3 spin-polarized fermions with linear and harmonic forces in 3D

In the 3D continuum (ħ = 1), 3 spin-polarized fermions have H = Σ pᵢ²/2 + Σ (rᵢⱼ + rᵢⱼ²/10), with 3 pairs. Bound the lowest energy E at zero total momentum.

Final and intermediate bounds are rounded outwards (lower ones down, upper ones up), with their coefficients rounded in the safe direction. Gaps come from the printed numbers.

1. Hall and Post's identity. At zero total momentum Σ pᵢ² = Σ (pᵢ − pⱼ)²/3, so H is 2/3 of a sum over pairs of h = −∇² + 3r/2 + 0.15r². All 3 pairs are odd in r.

2. A Coulomb envelope. Positive powers of r are convex in 1/r, so they lie above their tangents, and −∇² − g/r ≥ −g²/(2ℓ + 2)² at angular momentum ℓ.
Touching at r = 1.6, h ≥ −∇² + 5.952 − 5.0688/r ≥ 5.952 − 5.0688²/16 ≥ 4.3462 for odd pairs.
So E ≥ 2·4.3462 ≥ 8.692.

3. Local energies. If φu > 0 and Q = r(h − ε)(φu)/φ ≥ 0, then h ≥ ε at that angular momentum, by Barta's inequality. The polynomial u is the series solution of Q = 0, cut off and rounded down.
Odd pairs are lowest at ℓ = 1.
ε = 4.79, φ = r·exp(−1.1r − 0.15r²): Q = −ru″ − (4 − 2.2r − 0.6r²)u′ + (4.4 − 4.5r + 0.84r² + 0.06r³)u.
Then u = 1 + 1.1r gives Q ≥ 2.76r − 3.45r² + 0.984r³ + 0.066r⁴ ≥ r(r − 1.521)²(1.1847 + 0.066r), term by term.
ε = 4.89, φ = r·exp(−1.5r − 0.15r²): Q = −ru″ − (4 − 3r − 0.6r²)u′ + (6 − 5.64r + 0.6r² + 0.06r³)u.
Then u = 1 + 1.5r + 0.786r² gives Q ≥ 2.472r² − 2.530r³ + 0.5616r⁴ + 0.04716r⁵ ≥ r²(r − 1.831)²(0.73429 + 0.04716r), term by term.
ε = 4.950, φ = r·exp(−2r − 0.15r²): Q = −ru″ − (4 − 4r − 0.6r²)u′ + (8 − 7.45r + 0.3r² + 0.06r³)u.
Then u = 1 + 2r + 1.655r² + 0.7266r³ + 0.1731r⁴ gives Q ≥ 0.0012r² + 0.00145r³ + 0.66561r⁴ − 0.55688r⁵ + 0.095526r⁶ + 0.010386r⁷ ≥ r⁴(r − 2.16)²(0.1403 + 0.010386r), term by term.
The first polynomial gives E ≥ 2·4.79 = 9.58, and the last E ≥ 2·4.950 = 9.9.

4. A trial state. Fill the unit oscillator's orbitals, labelled by Cartesian quanta: (0,0,0) (1,0,0) (0,1,0) for all spins parallel. The pair distribution follows from the form factors ⟨a|e^(ik·r)|b⟩, quoted without e^(−x/2), where x = k²/2. Each mode contributes the Laguerre polynomial Lₙ(y) on the diagonal, and the squared modulus (m!/n!)y^(n−m)[Lₘ^(n−m)(y)]² between m < n quanta, with y half the square of that component of k. The squared form factors between different orbitals average to x/3 for (0,0,0)(1,0,0), (0,0,0)(0,1,0); x²/15 for (1,0,0)(0,1,0).
Averaged over directions, the square of the diagonal form factors' sum is 9 − 4x + 8x²/15.
Exchange removes the sum of all squared moduli, 3 + 8x²/15.
Halving the rest, Σ⟨e^(ik·rᵢⱼ)⟩ = (3 − 2x)e^(−x). By Fourier transformation, xʲe^(−x) adds to ⟨rˢ⟩ the Gaussian's value times (−s/2)(1 − s/2)…(j − 1 − s/2).
In Σ⟨rᵢⱼ⟩ the powers of x count as 1, −1/2 times 2√(2/π), which gives (3 + 1)·2√(2/π) ≤ 6.3831.
In Σ⟨rᵢⱼ²⟩ the powers of x count as 1, −1 times 3, which gives (3 + 2)·3 = 15.
No particle can lose a quantum, so the centre of mass is in its ground state, and the relative motion has the oscillator energy 2 + 3 = 5, half of it kinetic.

5. The upper bound. Stretching that state by t gives ⟨H⟩ ≤ 5/(2t²) + 6.3831t + 3t²/2. At t = 0.83, E ≤ 9.961.

Result: 9.9 ≤ E ≤ 9.961. Relative to the trial state's kinetic energy, (5/2)/0.83² ≈ 3.63, the gaps are 35.0% (Coulomb envelope), 10.5% (first polynomial) and 1.7% (last polynomial). The pair's numerical solution, which guided each ε, would give 9.949 (uncertified).

Second case. 3 spin-polarized fermions have H = Σ pᵢ²/2 + Σ (rᵢⱼ + rᵢⱼ²), with 3 pairs.

1. Hall and Post's identity. At zero total momentum Σ pᵢ² = Σ (pᵢ − pⱼ)²/3, so H is 2/3 of a sum over pairs of h = −∇² + 3r/2 + 3r²/2. All 3 pairs are odd in r.

2. A Coulomb envelope.
Touching at r = 1.17, h ≥ −∇² + 9.67005 − 6.858189/r ≥ 9.67005 − 6.858189²/16 ≥ 6.7303 for odd pairs.
So E ≥ 2·6.7303 ≥ 13.460.

3. Local energies.
Odd pairs are lowest at ℓ = 1.
ε = 7.89, φ = r·exp(−r − 0.48r²): Q = −ru″ − (4 − 2r − 1.92r²)u′ + (4 − 4.09r − 0.42r² + 0.5784r³)u.
Then u = 1 + r gives Q ≥ 1.91r − 2.59r² + 0.158r³ + 0.578r⁴ ≥ r(r − 1.135)²(1.4700 + 0.578r), term by term.
ε = 8.00, φ = r·exp(−1.4r − 0.48r²): Q = −ru″ − (4 − 2.8r − 1.92r²)u′ + (5.6 − 5.16r − 1.188r² + 0.5784r³)u.
Then u = 1 + 1.4r + 0.66r² gives Q ≥ 1.668r² − 1.956r³ + 0.02568r⁴ + 0.3817r⁵ ≥ r²(r − 1.285)²(1.0066 + 0.3817r), term by term.
ε = 8.03, φ = r·exp(−1.7r − 0.48r²): Q = −ru″ − (4 − 3.4r − 1.92r²)u′ + (6.8 − 6.12r − 1.764r² + 0.5784r³)u.
Then u = 1 + 1.7r + 1.12r² + 0.351r³ gives Q ≥ 0.02r + 0.01r² + 0.993r³ − 1.119r⁴ + 0.02864r⁵ + 0.2030r⁶ ≥ r³(r − 1.31)²(0.5605 + 0.2030r), term by term.
ε = 8.058, φ = r·exp(−2r − 0.48r²): Q = −ru″ − (4 − 4r − 1.92r²)u′ + (8 − 7.258r − 2.34r² + 0.5784r³)u.
Then u = 1 + 2r + 1.674r² + 0.7648r³ + 0.1954r⁴ gives Q ≥ 0.002r + 0.0016r² + 0.001468r³ + 0.78356r⁴ − 0.73894r⁵ − 0.014876r⁶ + 0.11301r⁷ ≥ r⁴(r − 1.53)²(0.3309 + 0.11301r), term by term.
The first polynomial gives E ≥ 2·7.89 = 15.78, and the last E ≥ 2·8.058 = 16.116.

4. A trial state. As in the last case.

5. The upper bound. Stretching that state by t gives ⟨H⟩ ≤ 5/(2t²) + 6.3831t + 15t². At t = 0.59, E ≤ 16.170.

Result: 16.116 ≤ E ≤ 16.170. Relative to the trial state's kinetic energy, (5/2)/0.59² ≈ 7.18, the gaps are 37.7% (Coulomb envelope), 5.4% (first polynomial) and 0.75% (last polynomial). The pair's numerical solution would give 16.167 (uncertified).